One electron on the bare nuclei of C₂H₂N₂O₂ (SMILES N#CC[N+](=O)[O-])

The 8 nuclei of C₂H₂N₂O₂ are fixed by this idealized Z-matrix, in bohr and degrees:
N1
C2 N1 2.2
C3 C2 2.75 N1 180
N4 C3 2.8 C2 111
O5 N4 2.35 C3 117 C2 −90
O6 N4 2.35 C3 117 C2 90
H7 C3 2.05 C2 112 N4 −120
H8 C3 2.05 C2 112 N4 120
One nonrelativistic electron in ℝ³ has H = −½Δ − Σ Zᵢ/rᵢ in atomic units. We enclose the deepest levels of this ion, C₂H₂N₂O₂⁴³⁺.

Bounds are rounded outwards (lower ones down, upper ones up). Percentages come from the printed numbers.

Near a nucleus Z, the other 7 attract by Φ + U₁ + U₂ + …, where the multipole Uₗ has the angular mean square (Mₗrˡ)²/(2l+1), so M₁ is the field. Its 1s level should be near e = −Z²/2 − Φ. Distances are shown rounded, but all sums use them unrounded.
N1: Φ = 6/2.2 + 6/4.95 + 7/6.50 + 2×8/7.59 + 2×1/6.03 ≈ 7.457, so e ≈ −31.957. The fields, 1.2 from C2, 0.24 from C3, 0.17 from N4, 0.14 from O5 and 3 more, combine to M₁ = 1.93; M₂ = 0.661 and M₃ = 0.270.
C2: Φ = 7/2.2 + 6/2.75 + 7/4.57 + 2×8/5.88 + 2×1/3.999 ≈ 10.117, so e ≈ −28.117. The fields, 1.4 from N1, 0.79 from C3, 0.33 from N4, 0.23 from O5 and 3 more, combine to M₁ = 0.450; M₂ = 1.03 and M₃ = 0.192.
C3: Φ = 7/4.95 + 6/2.75 + 7/2.8 + 2×8/4.40 + 2×1/2.05 ≈ 10.710, so e ≈ −28.710. The fields, 0.89 from N4, 0.79 from C2, 0.41 from O5, 0.41 from O6 and 3 more, combine to M₁ = 1.33; M₂ = 0.323 and M₃ = 0.277.
N4: Φ = 7/6.50 + 6/4.57 + 6/2.8 + 2×8/2.35 + 2×1/3.93 ≈ 11.848, so e ≈ −36.348. The fields, 1.4 from O5, 1.4 from O6, 0.77 from C3, 0.29 from C2 and 3 more, combine to M₁ = 0.258; M₂ = 0.830 and M₃ = 0.504.
O5 and O6: Φ = 7/7.59 + 6/5.88 + 6/4.40 + 7/2.35 + 8/4.19 + 1/4.62 + 1/5.93 ≈ 8.582, so e ≈ −40.582. The fields at O5, 1.3 from N4, 0.46 from O6, 0.31 from C3, 0.17 from C2 and 3 more, combine to M₁ = 2.18; M₂ = 0.663 and M₃ = 0.242.

Cutting space into disjoint balls and their exterior, with Neumann conditions, lowers every level. For a nucleus alone in a ball of radius d, the slopes of hydrogen's regular s and p solutions at Zd give floors, in units of Z²: O (d = 0.7) has its first two levels above −0.503×64 and −0.181×64; N (d = 0.8) has its first two levels above −0.503×49 and −0.181×49; C (d = 0.9) has its first two levels above −0.504×36 and −0.183×36; H (d = 0.6) has no level under −2.557. In N4's ball the others attract by at most Σ Z/(distance − 0.8) ≈ 7/5.70 + 6/3.77 + 6/2 + 2×8/1.55 + 2×1/3.13, which rounds up to 16.8. The exterior's potential is harmonic, so it is lowest on some ball's surface. For each ball, here are that attraction, the floors under its first two levels, and the floor under the potential on its surface.
ball | others | first | second | surface
N1 | 9.7 | −34.4 | −18.6 | −18.5
C2 | 14.4 | −32.6 | −21.0 | −21.1
C3 | 15.0 | −33.2 | −21.6 | −21.7
N4 | 16.8 | −41.5 | −25.7 | −25.6
O5, O6 | 10.8 | −43.0 | −22.4 | −22.3
H7 (the worst H) | 13.2 | −15.8 | – | −14.9
So at most 6 levels lie under ρ = −25.7, set by N4's second level, and the ground energy is at least −43, against −968 for the united atom.

With that count, Temple's lower bound lies about σ²/(−25.7 − e) under the energy of a trial function with variance σ². A plain 1s has σ² ≈ M₁²/Z² + 9M₂²/2Z⁴ + 45M₃²/Z⁶. The factor 1 + Σ Uₗ(1/(lZ²) + r/((l+1)Z)), over l ≤ L, cancels those multipoles and gains about 9M₁²/4Z⁴ + 15M₂²/2Z⁶ + 525M₃²/8Z⁸.
N1: σ² ≈ 1.93²/49 + 0.661²/534 + 0.270²/2614 ≈ 0.077, and with every remainder bounded it is at most 0.078, costing 0.078/6.26 = 0.012. Polarizing gains 0.0035 + 2.8×10⁻⁵ + 8.3×10⁻⁷, and leaves σ² ≤ 0.0014, 0.00016, 0.00012 for L = 1, 2, 3.
C2: σ² ≈ 0.450²/36 + 1.03²/288 + 0.192²/1037 ≈ 0.0093, and with every remainder bounded it is at most 0.0096, costing 0.0096/2.42 = 0.0040. Polarizing gains 0.00035 + 0.00017 + 1.4×10⁻⁶, and leaves σ² ≤ 0.0039, 9.2×10⁻⁵, 4.8×10⁻⁵ for L = 1, 2, 3.
C3: σ² ≈ 1.33²/36 + 0.323²/288 + 0.277²/1037 ≈ 0.050, and with every remainder bounded it is at most 0.051, costing 0.051/3.01 = 0.017. Polarizing gains 0.0031 + 1.7×10⁻⁵ + 3.0×10⁻⁶, and leaves σ² ≤ 0.00062, 0.00020, 9.8×10⁻⁵ for L = 1, 2, 3.
N4: σ² ≈ 0.258²/49 + 0.830²/534 + 0.504²/2614 ≈ 0.0027, and with every remainder bounded it is at most 0.0029, costing 0.0029/10.6 = 0.00027. Polarizing gains 6.2×10⁻⁵ + 4.4×10⁻⁵ + 2.9×10⁻⁶, and leaves σ² ≤ 0.0015, 0.00012, 5.8×10⁻⁶ for L = 1, 2, 3.
O5 and O6: σ² ≈ 2.18²/64 + 0.663²/910 + 0.242²/5825 ≈ 0.075, and with every remainder bounded it is at most 0.076, costing 0.076/14.9 = 0.0051. Polarizing gains 0.0026 + 1.3×10⁻⁵ + 2.3×10⁻⁷, and leaves σ² ≤ 0.00076, 7.2×10⁻⁵, 5.6×10⁻⁵ for L = 1, 2, 3.

Lehmann's method treats the 6 functions together: if (H−λ)(H−ρ) is negative on the span of m of them, m levels lie between λ and ρ. Terms between sites are bounded by Cauchy–Schwarz. This and Ritz's upper bounds take 0.6 s of interval arithmetic. The table has each level's enclosure without polarization, its widths before rounding as L grows, and the best enclosure.
level | near | L=0 | widths at L=1, 2, 3 | best | width/Φ
1 | O5/O6 | [−40.5874, −40.5822] | 5×10⁻⁵, 4×10⁻⁶, 3×10⁻⁶ | [−40.584917, −40.584913] | 5×10⁻⁵%
2 | O5/O6 | [−40.5874, −40.5822] | 5×10⁻⁵, 4×10⁻⁶, 3×10⁻⁶ | [−40.584917, −40.584912] | 6×10⁻⁵%
3 | N4 | [−36.34848, −36.34821] | 0.0001, 1×10⁻⁵, 6×10⁻⁷ | [−36.3483234, −36.3483227] | 6×10⁻⁶%
4 | N1 | [−31.970, −31.956] | 0.0002, 2×10⁻⁵, 2×10⁻⁵ | [−31.96040, −31.96038] | 0.0003%
5 | C3 | [−28.727, −28.710] | 0.0002, 6×10⁻⁵, 3×10⁻⁵ | [−28.71323, −28.71319] | 0.0004%
6 | C2 | [−28.1214, −28.1173] | 0.002, 4×10⁻⁵, 2×10⁻⁵ | [−28.11794, −28.11790] | 0.0004%

O5 and O6, 4.19 apart, have an element of H − e of at most 3×10⁻⁸ between their functions. Levels 1 and 2 aren't resolved, and differ by at most 5.0×10⁻⁶. The N levels spread over at least 4.38, from N4 up to N1. The C levels spread over at least 0.595, from C3 up to C2. To more digits N1's e is in [−31.9568415, −31.9568414], so level 4 lies between 0.00353 and 0.00356 below it. The balls' −43 was 6.0% too low.